Vibrational levels v = 0 to 5 of ²⁰⁰Hg³²S

The ³Π state of ²⁰⁰Hg³²S, not rotating and with electron spin ignored, is modelled in cm⁻¹ on the whole line by

H = −2.446 d²/dx² + V, V = 2831y² − 200y⁴ − 60y⁵ + 140y⁶, y = 1 − e⁻ˣ < 1.

Here x = 2(r − 2.599) for a bond length r in Å, and the reduced mass 27.565 u gives the kinetic coefficient K = 2.446. V was fitted to B3LYP/def2-TZVPP energies from 2.37 to 3.08 Å (rms error 0.3 cm⁻¹ about its unrounded minimum) and made to keep a single well outside that range; the rounded numbers define H.

Enclose the eigenvalues E₀ < … < E₅. Could a single Morse curve have these 6 levels? All claims are about this model, not about experiment.

Bounds, including derived ones and any figure marked "at least", are rounded outwards (lower ones down, upper ones up). Unless stated otherwise, widths and differences come from the printed numbers.

A lower bound on E₅ from a trial function needs one on E₆ first. The Morse curve M = 2710y² lies under V, since V − M ≈ 121y² − 200y⁴ − 60y⁵ + 140y⁶ is never negative for y ≤ 1 (Sturm's theorem). Its levels, 162.8332(v + ½) − 2.446(v + ½)², are lower bounds by the min–max principle: E₀ ≥ 80.8, E₁ ≥ 238.7, E₂ ≥ 391.7, E₃ ≥ 539.9, E₄ ≥ 683.2, E₅ ≥ 821.5 and E₆ ≥ 955.0.

As trial functions take φ_v = exp(−(33.226 − v)x − 33.74e⁻ˣ) L_v^(66.452 − 2v)(67.48e⁻ˣ), with L a Laguerre polynomial. They are the eigenfunctions of a Morse curve close to 2784.5(y − 0.000415)², and their mean energies ε and variances σ² are rational. Kato's inequalities, ε − σ²/(β − ε) ≤ E_v ≤ ε + σ²/(ε − α) for E_(v−1) ≤ α < ε < β ≤ E_(v+1), pass each level's best bound so far to its neighbour. Going down, the first step is 834.62326 − 3.1308/(955.0 − 834.62326) for E₅. Going up from E₀ ≤ 82.4838, the first step is 243.53877 + 0.9858/161.05497 for E₁.

v | ε | σ² | lower | upper
0 | 82.48380 | 0.5161 | 82.4805 | 82.4838
1 | 243.53877 | 0.9858 | 243.5324 | 243.5449
2 | 399.23987 | 1.368 | 399.2307 | 399.2487
3 | 549.62871 | 1.319 | 549.6196 | 549.6375
4 | 694.74432 | 1.499 | 694.7336 | 694.7547
5 | 834.62326 | 3.1308 | 834.5972 | 834.6457

Lehmann's method uses all functions at once: if (H − λ)(H − 955.0) is negative on a j-dimensional space, at least j levels lie between λ and 955.0, and as at most 6 lie below that, E_(6−j) > λ. Take exp(−(28.226 + k)x − 33.74e⁻ˣ) for k = 0, …, N − 1, which span φ₀ to φ₅ at N = 6. With Ritz values from above, the widths, in parts per million of the fundamental (161.1 cm⁻¹), are as follows. The first row is the table above, and the others are taken before rounding. Only the first row's time includes optimizing the exponents.

functions | E₀ | E₁ | E₂ | E₃ | E₄ | E₅ | time
one each | 20 | 78 | 110 | 110 | 130 | 300 | 700 ms
N = 6 | 0.035 | 0.35 | 1.1 | 9.9 | 26 | 140 | 8 ms
N = 10 | <0.001 | <0.001 | 0.0018 | 0.048 | 0.87 | 39 | 20 ms
N = 14 | <0.001 | <0.001 | <0.001 | <0.001 | <0.001 | 0.024 | 10 ms

Combining the same 6 functions divides the width by 570 for E₀, and by 2.1 for E₅. For v = 3, ε is provably below E_v (by 0.00082), so the mean alone would have been a false upper bound. The best of these enclosures for ²⁰⁰Hg³²S, rounded outwards, are:

v | E_v | E_v − 2E_(v−1) + E_(v−2)
0 | [82.48180, 82.48181] | –
1 | [243.53643, 243.53644] | –
2 | [399.23968, 399.23969] | [−5.35140, −5.35136]
3 | [549.62953, 549.62954] | [−5.31342, −5.31338]
4 | [694.74234, 694.74235] | [−5.27706, −5.27702]
5 | [834.61283, 834.61285] | [−5.24234, −5.24229]

A Morse spectrum has equal second differences, so these levels are not one. Extrapolating it from the lowest three gives 10E₂ − 15E₁ + 6E₀ for v = 5. That lies in [834.24100, 834.24131], and is too low by at least 0.37 cm⁻¹.

Gaps and ratios use the printed bounds unless stated. Intermediate decimals and uncertified values are each rounded from full precision.